Moment hierarchy for the spin-1/2 Heisenberg model on the doubled diamond lattice, J = (1, 1)

Spins 1/2 sit on the infinite doubled diamond lattice (two copies, or layers, joined site by site). Its 3D cell has four sites (A1 to A4), and A4(1,0,0) is A4 shifted by (1,0,0) cells. Each cell's ten bonds form two symmetry classes:
class 1, J₁ = 1: A1–A4, A1–A4(1,0,0), A1–A4(0,1,0), A1–A4(0,0,−1), A2–A3, A2–A3(1,0,0), A2–A3(0,1,0), A2–A3(0,0,−1) (in a layer, making separate nets)
class 2, J₂ = 1: A1–A2, A3–A4 (rungs, making dimers)
H = Σ J Sᵢ·Sⱼ counts each bond once, with ħ = 1. Bound the ground-state energy per site, e.

Bounds and proved ranges are rounded outwards (lower ends down, upper ends up), and a tiny safety margin can shift even round values. Gaps and percentages come from the printed numbers.

Let c₁, c₂ be the means of ⟨S·S⟩ over each class. Then e = 2c₁ + 0.5 c₂. Squares give a first bound. Their four-spin terms cancel by S×S = iS, and an unbonded pair is given its extreme S·S.
Let S be A1's spin, and L₁ the sum over A4, A4(1,0,0), A4(0,1,0), A4(0,0,−1) and L₂ the spin of A2. For U = −3.5 S − 0.5 L₁ − 0.5 L₂ + iS×(L₁ + L₂) and V = 1.8 + S·(L₁ + L₂),
  0 ≤ U†·U + V² = 12.4275 + 12.1 S·L₁ + 12.1 S·L₂ + L₁² + 2L₁·L₂ + L₂².
On average S·L₁ = 4c₁, S·L₂ = c₂, L₁² ≤ 6, L₁·L₂ ≤ 1 and L₂² = 0.75, so 48.4 c₁ + 12.1 c₂ ≥ −21.1775.
Multiplying by 0.04132 gives e ≥ −0.87506 + R, with the remainder R = 0.00012 c₁ + 0.00003 c₂ (rounded away from zero). Since c₁ ≥ −3/4 and c₂ ≥ −3/4, R ≥ −0.00012. So e ≥ −0.8752.

Any state bounds e from above. These repeat a unit along the given cell vectors, perhaps with commuting or disjoint gates on top, so that interval arithmetic can evaluate them on the infinite lattice.
optimized unit | repeated by | e ≤
four unentangled spins | (1,0,0) (0,1,0) (0,0,1) | −0.625 + 10⁻⁶
four spins with 10 commuting gates exp(−iθSᶻSᶻ), one a bond, in local axes | (1,0,0) (0,1,0) (0,0,1) | −0.7617
one 16-site cluster | (1,1,1) (1,−1,1) (1,−1,−1) | −0.7179
one 16-site cluster joined by four 4-site gates | (1,0,2) (1,0,0) (1,−2,0) | −0.7603

The matrix ⟨P†Q⟩ over any list of operators is positive semidefinite in every state. A ground state averaged over symmetries keeps its energy, so entries can be equated under translations and 96 point operations, and many vanish or coincide by spin symmetries and time reversal. Optimizing over the remaining entries, or moments, is a semidefinite program, whose dual certificate is verified in interval arithmetic. The list is centred on A1, with 1 included, and reach is the sum of an operator's sites' distances from the centre, in bonds. For example, with A1, A4, A2 as sites 0 to 2, the matrix's real part, summed over components, includes
P \ Q | S₀ | S₁ | S₂ | iS₀×S₁ | iS₀×S₂
S₀ | 3/4 | c₁ | c₂ | −c₁ | −c₂
S₁ | c₁ | 3/4 | ⟨S₁·S₂⟩ | c₁ | 0
S₂ | c₂ | ⟨S₁·S₂⟩ | 3/4 | 0 | c₂
iS₀×S₁ | −c₁ | c₁ | 0 | 3/8 − (1/2)c₁ | (1/2)⟨S₁·S₂⟩
iS₀×S₂ | −c₂ | 0 | c₂ | (1/2)⟨S₁·S₂⟩ | 3/8 − (1/2)c₂

rung | operators added (how many) | moments | e ≥ | relative gap to −0.7617 | uncertified c₁, c₂ | seconds
1 | Sᵢ to reach 1 (6) | 4 | −1.8751 | 146% | −0.75, −0.75 | <0.1
2 | Sᵢ to reach 4 (124) | 56 | −1.8751 | 146% | −0.75, −0.75 | 0.1
3 | Sᵢ·Sⱼ on bonds to reach 7 (205) | 193 | −1.2148 | 59% | −0.49, −0.49 | 0.7
4 | Sᵢ×Sⱼ on bonds to reach 5 (85) | 306 | −0.8202 | 7.7% | −0.33, −0.34 | 1
5 | rank-2 SᵢSⱼ on bonds to reach 7 (205) | 464 | −0.8202 | 7.7% | −0.33, −0.34 | 2
6 | products of spins two steps apart to reach 2 (78) | 872 | −0.8056 | 5.8% | −0.32, −0.33 | 4
7 | three-spin products to reach 2 (40) | 1010 | −0.8042 | 5.6% | −0.32, −0.33 | 4
8 | Sᵢ·Sⱼ on bonds to reach 9 (415); Sᵢ×Sⱼ on bonds to reach 7 (205); rank-2 SᵢSⱼ on bonds to reach 9 (415); three-spin products to reach 4 (136) | 1949 | −0.7977 | 4.7% | −0.32, −0.33 | 37
Rank 2 is the symmetric traceless part of the tensor product, and pairs two steps apart get all three products. Three-spin products live on connected triples, as Sᵢ(Sⱼ·Sₖ) and Sᵢ·(Sⱼ×Sₖ). The levels of a three-arm star require 2c₁ + c₂ ≥ −1.25, but rungs 1, 2 and 3 have −2.25, −2.25 and −1.47. Rung 4 has −1.00.

Starting from rung 7's −0.8042, each group of operators is either dropped or extended by one shell, and the extensions' gains were used to choose rung 8:
operators | e ≥ if dropped | next reach (how many) | moments | e ≥ if extended
Sᵢ | −0.8288 | 5 (230) | 1223 | −0.8026
Sᵢ·Sⱼ on bonds | −0.8043 | 9 (415) | 1264 | −0.8042
Sᵢ×Sⱼ on bonds | −0.8222 | 7 (205) | 1010 | −0.8008
rank-2 SᵢSⱼ on bonds | −0.8042 | 9 (415) | 1761 | −0.8042
products of spins two steps apart | −0.8125 | 4 (384) | 1821 | −0.8026
three-spin products | −0.8056 | 3 (120) | 1130 | −0.8009
Dropping Sᵢ costs most, 0.0246 or 58% of that rung's gap. Adding Sᵢ·Sⱼ on bonds gained 0.6603 at first, but only 0.0001 of that is lost by dropping them now.

Rung 8 raises the −0.8752 worked out above to −0.7977, with a separate certificate that isn't printed. So −0.7977 ≤ e ≤ −0.7617, which is 0.1367 to 0.1727 below the unentangled state's −0.625. Quantum Monte Carlo on 864 sites at temperature 1/40 gives an uncertified −0.7786 ± 0.0002, 53% of the way from the lower bound to the upper. Minimizing and maximizing a mean under rung 7 and e ≤ −0.7617 bounds it too.
symmetry-averaged mean | rung 8, uncertified | best trial state | proved range
c₁ | −0.316 | −0.305 | −0.342 to −0.257
c₂ | −0.333 | −0.305 | −0.493 to −0.159
S·S on A1–A3 (2 steps) | 0.213 | not run | 0.113 to 0.245
S·S on A1–A1(1,0,0) (2 steps) | 0.196 | not run | 0.112 to 0.241
S·S on A1–A4(1,1,0) (3 steps) | −0.192 | not run | −0.266 to −0.060
S·S on A1–A2(1,0,0) (3 steps) | −0.195 | not run | −0.263 to −0.071
S·S on A1–A3(1,1,0) (4 steps) | 0.188 | not run | not run

At other values of J₂, rung 7 and a state with commuting gates, its repeating unit and angles chosen afresh for each row, give these bounds, beside the rung's uncertified means:
J₂ | e ≥ | e ≤ | relative gap | c₁ | c₂ | S·S on A1–A3
0.25 | −0.7031 | −0.6645 | 5.8% | −0.34 | −0.20 | 0.17
0.5 | −0.7311 | −0.6931 | 5.5% | −0.33 | −0.25 | 0.20
0.75 | −0.7651 | −0.7255 | 5.5% | −0.33 | −0.29 | 0.21
1.25 | −0.8483 | −0.8017 | 5.8% | −0.31 | −0.37 | 0.22
1.5 | −0.8971 | −0.8456 | 6.1% | −0.30 | −0.41 | 0.21
2 | −1.0082 | −0.9454 | 6.6% | −0.26 | −0.48 | 0.20